The order of the levels of a soft-core van der Waals well

In the continuum in three dimensions, H = −∇² + V(r) (ħ = 1, mass ½), with V(r) = −50/(1 + r⁶). A level's label starts with its number of radial nodes plus one. In what order do the lowest levels come, and how short a proof does each step have?

Bounds are rounded outwards (lower ones down, upper ones up), and each staircase's heights away from the curve that it bounds, sometimes with an extra margin. Gaps between levels come from the printed numbers.

At a fixed energy ε, the reduced radial function obeys w″ = Qw, with Q = ℓ(ℓ + 1)/r² + (V − ε). By Sturm's theorem its zeros count the sector's levels below ε, and raising Q can only remove zeros. So a staircase above Q can prove that one level is below ε, and a staircase below Q that the next is above. The table lists consecutive levels from a validated integration, with the running number of states, not counting spin. It then gives the gap to the next level, between the middles of their intervals and relative to the lower one's binding energy, a separating ε, and the fewest steps found for the two staircases, with at most 60 each and round radii.

level | E between | states | gap | ε | steps
1s | −39.42 and −39.41 | 1 | 24% | −35 | 3 + 3
1p | −29.89 and −29.88 | 4 | 36% | −25 | 8 + 3
1d | −19.28 and −19.27 | 9 | 10% | −18.3 | 36 + 19
2s | −17.34 and −17.33 | 10 | 52% | −13 | 6 + 4
1f | −8.237 and −8.236 | 17 | 12% | – | none found
2p | −7.289 and −7.288 | 20 | 87% | −3 | 12 + 7
3s | −0.9683 and −0.9682 | 21 | – | – | –

Three of these pairs of staircases are written out below. On a step of height ±k², let a be k times its length. Then y = w′/w becomes k(y + k tanh a)/(k + y tanh a) for +k², and k(y − k tan a)/(k + y tan a) for −k². w starts at zero, and the last step adds a zero if it's entered with y < −k. A wall is an infinitely high step, which starts w at zero or ends the count. Each row gives the radius where a step ends, its height (proved in interval arithmetic), a, the new y and the zeros so far. The proof itself uses unrounded a and y.

For 1p < −25, Q = 2/r² + 25 − 50/(1 + r⁶), and a staircase above Q must give at least one zero:
r | height | a | y | zeros
0.13 | wall | – | ∞ | 0
0.24 | 93.4 | 1.063 | 12.28 | 0
0.34 | 9.8 | 0.3130 | 6.043 | 0
0.45 | −7.6 | 0.3032 | 3.073 | 0
0.73 | −14.6 | 1.070 | −1.582 | 0
0.86 | −7.8 | 0.3631 | −3.368 | 0
1.05 | 5.5 | 0.4456 | −5.979 | 0
∞ | 25.2 | – | k ≈ 5.020 | 1

For 1d > −25, Q = 6/r² + 25 − 50/(1 + r⁶), and a staircase below Q must give no zeros:
r | height | a | y | zeros
0.41 | 10.92 | 1.355 | 3.776 | 0
0.99 | −7.54 | 1.593 | −2.090 | 0
∞ | 5.36 | – | k ≈ 2.315 | 0

For 2s < −13, Q = 13 − 50/(1 + r⁶), and a staircase above Q must give at least two zeros:
r | height | a | y | zeros
0.46 | −36.5 | 2.779 | −15.93 | 0
0.81 | −25.9 | 1.781 | 0.5044 | 1
0.94 | −16.5 | 0.5281 | −1.739 | 1
1.1 | −5 | 0.3578 | −3.631 | 1
2.45 | 12.8 | 4.830 | 3.640 | 2
∞ | 13.1 | – | k ≈ 3.619 | 2

For 1f > −13, Q = 12/r² + 13 − 50/(1 + r⁶), and a staircase below Q must give no zeros:
r | height | a | y | zeros
0.49 | 13.66 | 1.811 | 3.899 | 0
0.98 | −8.15 | 1.399 | −1.415 | 0
1.15 | −1.02 | 0.1717 | −2.100 | 0
∞ | 6.98 | – | k ≈ 2.642 | 0

For 2p < −3, Q = 2/r² + 3 − 50/(1 + r⁶), and a staircase above Q must give at least two zeros:
r | height | a | y | zeros
0.1 | wall | – | ∞ | 0
0.185 | 153.1 | 1.052 | 15.81 | 0
0.265 | 11.5 | 0.2713 | 7.477 | 0
0.34 | −18.5 | 0.3226 | 3.820 | 0
0.44 | −29.6 | 0.5441 | 0.3710 | 0
0.73 | −36.3 | 1.747 | 52.19 | 1
0.95 | −23.5 | 1.066 | 2.117 | 1
1.05 | −16.5 | 0.4062 | 0.3018 | 1
1.15 | −10.5 | 0.3240 | −0.7627 | 1
1.3 | −4.3 | 0.3110 | −1.621 | 1
1.6 | 1 | 0.3000 | −2.519 | 1
∞ | 3.2 | – | k ≈ 1.789 | 2

For 3s > −3, Q = 3 − 50/(1 + r⁶), and a staircase below Q must give at most two zeros:
r | height | a | y | zeros
1 | −47.1 | 6.863 | 10.48 | 2
1.15 | −22.1 | 0.7052 | 2.236 | 2
1.25 | −12.1 | 0.3479 | 0.7906 | 2
1.35 | −7.4 | 0.2720 | 0.02937 | 2
1.5 | −4.1 | 0.3037 | −0.6025 | 2
1.75 | −1.1 | 0.2622 | −1.045 | 2
∞ | 1.3 | – | k ≈ 1.140 | 2